Certified bond orders and charges of a six-site piece of the triangular lattice in the Hubbard model

The sites, with one orbital each, lie on a triangular grid:

 1   2   3
   4   5   6

The nine nearest-neighbour bonds are 1–2–3, 4–5–6, 1–4, 2–4, 2–5, 3–5 and 3–6. The Hamiltonian is H = −t Σ hᵢⱼ + U Σ nᵢ↑nᵢ↓, where hᵢⱼ = Σσ (c†ᵢσ cⱼσ + h.c.) hops along a bond. Here t = 1 and U = 3, so energies are in units of t.

Consider the lowest state of this finite lattice model with six electrons and total spin S = Sᶻ = 0, or the equal mixture if there are several. We bound its expectation values of 12 local operators X, such as h₁₂, n₃, n₁↑n₁↓ and S₁·S₂. A bond's order is ⟨hᵢⱼ⟩/2.

Bounds are rounded outwards (lower ones down, upper ones up). Ratios and percentages come from the printed numbers.

The one-electron levels are −3.182, −1.247, 0.445, 0.594, 1.588 and 1.802, so six free electrons close a shell below a gap of 0.149. Site by site, the frontier orbitals are (0.23, 0.42, 0.52, −0.52, −0.42, −0.23) at 0.445 and (0.64, −0.29, −0.08, −0.08, −0.29, 0.64) at 0.594. A Lanczos vector of spin 0 over 400 determinants shows that the lowest singlet has ⟨H⟩ ≤ −4.4399, against −3.9075 for the best determinant found, a correlation energy of 0.5324. So that singlet's ⟨X⟩ lies between the least and greatest values over all moments that obey its ceiling on ⟨H⟩, make ⟨A†B⟩ a positive semidefinite matrix, and have ⟨A†Z⟩ = 0 for Z = Σnᵢ − 6 and the total Sᶻ and S⁺. They are also invariant under spin rotations and the symmetry (1↔6, 2↔5, 3↔4). A and B run over 1, cᵢσ, nᵢ, nᵢ↑nᵢ↓, cᵢ↑cᵢ↓ and the spins Sᵢ and the families below, together with adjoints, spin-rotated images and i ↔ j.

level | added | moments | ⟨H⟩ ≥ | room under the ceiling | room/correlation energy | seconds for all X
1 | nᵢ↓cᵢ↑ on the 6 sites | 90 | −5.4655 | 1.0256 | 193% | 0.6
2 | Sᶻᵢcⱼ↑ + S⁻ᵢcⱼ↓ on the 9 bonds; Sᶻᵢcₖ↑ + S⁻ᵢcₖ↓ on the 5 pairs i, k two bonds apart | 316 | −4.7217 | 0.2818 | 53% | 2.5
3 | c†c and cc on all 15 pairs (the D, Q and G conditions); c†ⱼ↓cᵢ↑cᵢ↓ on the 9 bonds; nᵢcⱼ↑ on the 9 bonds | 832 | −4.5564 | 0.1165 | 22% | 24
4 | stationarity conditions, ⟨[H, A†B]⟩ = 0, true of any eigenstate, for A and B of the form cᵢ↑ or nᵢ↓cᵢ↑ | 832 | −4.5518 | 0.1119 | 21% | 27

Each end of each interval on ⟨X⟩ has its own verified certificate.

X | free electrons | level 1 | level 2 | level 3 | level 4 | symmetry-averaged trial state
h₁₂ | 1.447 | [−0.14, 1.69] | [0.33, 1.46] | [0.556, 1.361] | [0.639, 1.282] | 1.142
h₁₄ | 0.852 | [−0.05, 1.73] | [0.37, 1.42] | [0.527, 1.203] | [0.625, 1.136] | 0.892
h₂₃ | 1.301 | [−0.22, 1.62] | [0.37, 1.39] | [0.616, 1.291] | [0.689, 1.188] | 1.077
h₂₄ | 0.334 | [−0.15, 1.54] | [0.04, 1.12] | [0.082, 0.870] | [0.147, 0.840] | 0.175
h₂₅ | 0.100 | [−0.77, 1.66] | [−0.23, 1.17] | [−0.045, 0.907] | [0.106, 0.769] | 0.332
h₁₂ − h₂₄ | 1.113 | [−1.25, 1.52] | [−0.54, 1.26] | [−0.164, 1.162] | [−0.095, 1.062] | 0.967
n₁ | 0.814 | [0.65, 1.39] | [0.79, 1.23] | [0.831, 1.128] | [0.893, 1.078] | 0.908
n₃ | 1.222 | [0.63, 1.36] | [0.80, 1.23] | [0.881, 1.185] | [0.929, 1.129] | 1.106
n₁↑n₁↓ | 0.166 | [0.00, 0.41] | [0.02, 0.27] | [0.042, 0.193] | [0.074, 0.162] | 0.088
n₃↑n₃↓ | 0.374 | [0.00, 0.40] | [0.04, 0.30] | [0.069, 0.256] | [0.103, 0.213] | 0.189
S₁·S₂ | −0.196 | [−0.71, 0.71] | [−0.47, −0.01] | [−0.416, −0.115] | [−0.377, −0.132] | −0.324
S₂·S₄ | −0.010 | [−0.70, 0.70] | [−0.31, 0.16] | [−0.158, 0.129] | [−0.142, 0.119] | 0.087

Level 4 proves that the interaction lowers ⟨n₁↑n₁↓⟩. No level proves that ⟨h₁₂⟩ > ⟨h₂₄⟩ or that the interaction lowers ⟨S₁·S₂⟩, as in the trial state. Subtracting level 4's intervals of h₁₂ and h₂₄ would give [−0.201, 1.135], 1.15 times as wide as bounding the difference itself. Stationarity narrows the intervals by 9% for S₂·S₄ up to 42% for n₁↑n₁↓.

A worse trial state raises the ceiling. At level 3 the interval for h₂₄ then grows like this:

ceiling raised by | room | interval | width/√room
0 | 0.1165 | [0.082, 0.870] | 2.3
0.1 | 0.2165 | [0.012, 0.999] | 2.1
0.3 | 0.4165 | [−0.073, 1.205] | 2.0
2 | 2.1165 | [−0.529, 1.936] | 1.7

From the first row to the third, the width goes as the room to the power 0.38.